Delsarte–Yudin and Cohn–Woo three-point bounds for 9 particles on the sphere S⁶ with the Gaussian core exp(−2r²)

N = 9 classical particles lie on the unit sphere in ℝ⁷, and r is the chord between two. The energy E sums exp(−2r²) over all 36 pairs, and E₀ is its minimum.

Bounds are rounded outwards (lower ones down, upper ones up). The percentages that pairs and triples leave or close come from the printed bounds.

With t = x·y = 1 − r²/2, a pair has f(t) = exp(4t − 4). The zonal polynomials of S⁶ are P₁ = t, P₂ = (7t² − 1)/6, P₃ = (3t³ − t)/2, P₄ = (33t⁴ − 18t² + 1)/16, … By the addition theorem, each structure factor S_k = 1 + (2/9) Σ_pairs P_k(t) is a sum of squares. For h = Σ c_k P_k,
E = 40.5 c₀ − 4.5 h(1) + Σ_pairs (f − h) + 4.5 Σ_(k≥1) c_k S_k,
so E₀ ≥ 40.5 c₀ − 4.5 h(1) if h ≤ f and c₁, c₂, … ≥ 0.

Where should h touch f? The uniform moments are ⟨t^j⟩ = 0, 1/7, 0, … If S₁ to S_m vanished, a particle's 8 partners would have Σ t^j = 9⟨t^j⟩ − 1 = −1, 2/7, −1, … up to j = m. Rule m, the Gauss or Radau quadrature for these sums, puts w partners at each root t of a polynomial. As f's derivatives are nonnegative, its Hermite interpolant there is an h ≤ f. Each has c_k ≥ 0, and proves E₀ ≥ 4.5 Σ w f. The last column is the rule's own 1 + Σ w P_(m+1)(t), which no real configuration can make negative. All entries are calculated from the unrounded t and w.
m | polynomial | t (w) | f(t) | lower bound | S_(m+1)
1 | 8t + 1 | −1/8 (8) | 0.01111 | 0.3999 | −0.19
2 | (t + 1)(49t + 5) | −1 (0.2), −0.102 (7.8) | 0.0003355, 0.01218 | 0.4274 | 1.2
At m = 3, 7t² + 42t + 5 has a root outside (−1, 1). Rule 2 has S₄ = 1.6, S₅ = 0.57, S₆ = 1.0, S₇ = 0.95, S₈ = 1.3, and nothing negative up to k = 14, so by duality those degrees add nothing.

For an explicit h of degree 2, round the nodes to −1, −0.1, −0.1 (doubled where h is tangent). Calculated unrounded and shown to 5 decimals, f's divided differences are
order 0: 0.00034, 0.01228, 0.01228
order 1: 0.01327, 0.04911
order 2: 0.03982
h = 0.00034 + 0.01327(t + 1) + 0.03982(t + 1)(t + 0.1)
= 0.01759 + 0.05707t + 0.03982t²
= 0.02328 + 0.05707 P₁ + 0.03413 P₂.
Here f − h = (t + 1)(t + 0.1)² f⁽³⁾(ξ)/6 ≥ 0, h(1) = 0.11448 and E₀ ≥ 0.427.

Could real particles follow rule 2? Call its shells A, B. The polynomials ℓ_a = Σ ℓ_ak P_k that are 1 on shell a and 0 on the others are −0.1136 − 1.1136 P₁, 1.1136 + 1.1136 P₁. Sums of their products would be uniform averages, so a pair in shell c, at t, would carry 9 Σ ℓ_ak ℓ_bk P_k(t)/n_k − ℓ_a(1)δ_bc − ℓ_b(1)δ_ac triangles with the other sides a and b, where n_k = 1, 7 counts harmonics. The table uses the unrounded t and ℓ.
ab on c | Gram determinant | count
AA on A | −4 | 0.976
AB on A | −1.214 | −1.772
BB on A | −0.042 | 9.567
AA on B | −1.214 | −0.046
AB on B | −0.042 | 0.251
BB on B | 0.967 | 6.544
The count is negative for AB on A and AA on B. The count is positive, although a negative determinant forbids the triangle, for AA on A, BB on A and AB on B.

For three distinct particles x, y, z let u = x·y, v = x·z, p = y·z − uv and q = (1 − u²)(1 − v²). The zonal polynomials of the azimuths about x become Q₀ = 1, Q₁ = p, Q₂ = (6p² − q)/5, Q₃ = (8p³ − 3pq)/5, Q₄ = (80p⁴ − 48p²q + 3q²)/35, Q₅ = (24p⁵ − 20p³q + 3pq²)/7, … Averaged over triples, M_k[i, j] = 7⟨u^i v^j Q_k⟩ + ⟨u^(i+j) (1 − u²)^k⟩ is positive semidefinite, by the same addition theorem, and the Gram determinant requires q ≥ p². A semidefinite program adds this up to total degree D, and interval arithmetic verifies its bound.
D | moments | nearest shells t (w) with w > 0.06, uncertified | lower bound | seconds
4 | 10 | −1 (0.2), −0.25 (0.9), −0.08 (6.9) | 0.4356 | 0.09
6 | 22 | −0.85 (0.3), −0.12 (6), 0.0004 (1.7) | 0.4419 | 0.3
8 | 40 | −0.86 (0.2), −0.29 (1.5), −0.06 (6.3) | 0.45001 | 0.5
10 | 66 | −0.88 (0.2), −0.2 (2.7), −0.07 (4.2), 0.05 (0.9) | 0.45144 | 0.98
12 | 101 | −0.95 (0.2), −0.18 (3.9), −0.02 (3.7), 0.12 (0.1) | 0.45156 | 1.1
14 | 146 | −0.92 (0.2), −0.18 (3.3), −0.08 (3.1), 0.03 (1.4) | 0.45169 | 3.4
At D = 14 the partners aren't all resolved into sharp shells. Each t is a group's mean, and the rms spread about the means is 0.03.

The best of 1000 numerical descents has, numerically, 2 kinds of site (7 + 2). Its pairs lie at t = −1 (×1), −1/6 (×21), 0 (×14), where f = 0.0003355, 0.009404, 0.01832. Its verified energy gives 0.45169 ≤ E₀ ≤ 0.45423. Pairs alone leave 5.9% of the upper bound. Triples close 30.6% of that at D = 4, 54.0% at D = 6, 84.3% at D = 8, 89.6% at D = 10, 90.0% at D = 12 and 90.5% at D = 14, leaving 0.56%.

At D = 8 the gain over pairs (uncertified) falls to 24% without M₁ and 23% without M₂. It stays above 95% without any one of q ≥ p², M₀, M₃ and M₄. At D = 14, S₁ to S₄ are 0.0050, 0.043, 1.2, 1.5 in the relaxed optimum and 0, 0.077, 1.1, 1.6 in the trial. On the trial, the certificate's slack comes from M₂ (89%), penalized triangles (10%) and smaller terms (1%).